Bazley's bounds for two anyons with statistics parameter 1/3 in a trap, with van der Waals repulsion

Two anyons in a plane gain the phase exp(iπα), α = 1/3, on exchange, and their wavefunction vanishes at contact. They have H = ½(p₁² + p₂² + r₁² + r₂²) + V in oscillator units, with V = 300/r⁶ at distance r. E is the lowest level with relative angular momentum −2 + α and an unexcited centre of mass.

Bounds are rounded outwards (lower ones down, upper ones up). Gaps come from the printed numbers.

Write the state as f(r) times the free r^(5/3) exp(−r²/4). On f, H = 11/3 + K + V, and means ⟨…⟩ have the weight r^(13/3) exp(−r²/2). Here Krᵏ = k rᵏ − k(k + 10/3) rᵏ⁻², so Kr² = −32/3 + 2r². ⟨Krᵏ⟩ = 0 gives ⟨r²⟩ = 16/3, ⟨r⁴⟩ = 352/9, ⟨r⁶⟩ = 9856/27, ⟨r⁸⟩ = 335104/81 and ⟨r¹⁰⟩ = 13404160/243.

K has eigenfunctions f₀ = 1 and f₁ = 1 − (3/16)r², at 0 and 2, and ⟨f₁²⟩ = ⟨1 − (3/8)r² + (9/256)r⁴⟩ = 1 − 2 + 11/8 = 3/8. If P projects on the first n, Schwarz's inequality gives Bazley's V ≥ P(PV⁻¹P)⁻¹P. K plus this smaller operator is an n × n matrix with all other levels untouched, so its levels are lower bounds. V⁻¹ = r⁶/300 needs
⟨f₀|r⁶|f₀⟩ = ⟨r⁶⟩ = 9856/27
⟨f₀|r⁶|f₁⟩ = ⟨r⁶ − (3/16)r⁸⟩ = 9856/27 − 20944/27 = −1232/3
⟨f₁|r⁶|f₁⟩ = ⟨r⁶ − (3/8)r⁸ + (9/256)r¹⁰⟩ = 9856/27 − 41888/27 + 52360/27 = 6776/9.
Normalized, V⁻¹ ≈ [[1.217, −2.235], [−2.235, 6.692]], which is inverted before rounding.
n = 1 gives the level 300/(9856/27) ≈ 0.822 < 2, so E − 11/3 ≥ 0.821.
For n = 2, inverting and adding K gives [[2.1271, 0.7105], [0.7105, 2.3867]], with lowest eigenvalue 2.2569 − √(0.1298² + 0.7105²) ≈ 1.535 < 4, so E − 11/3 ≥ 1.534.

Against the weight's r^(13/3), ⟨r⁻⁶⟩ diverges, so first-order theory gives no upper bound. Here are the bounds on E − 11/3, with gaps relative to V's shift of this level, about 1.62.
n | lower | below the final upper bound
1 | 0.821 | 49%
2 | 1.534 | 5.4%
4 | 1.568 | 3.3%
8 | 1.6120 | 0.58%
16 | 1.62070 | 0.045%
32 | 1.621418 | 0.0011%
Inner projections and Rayleigh–Ritz on 24 powers of r, odd ones included and the trial ones starting at r (0.28 s), give 1.6214338 ≤ E − 11/3 ≤ 1.6214359. Altogether 5.2881004 ≤ E ≤ 5.2881026.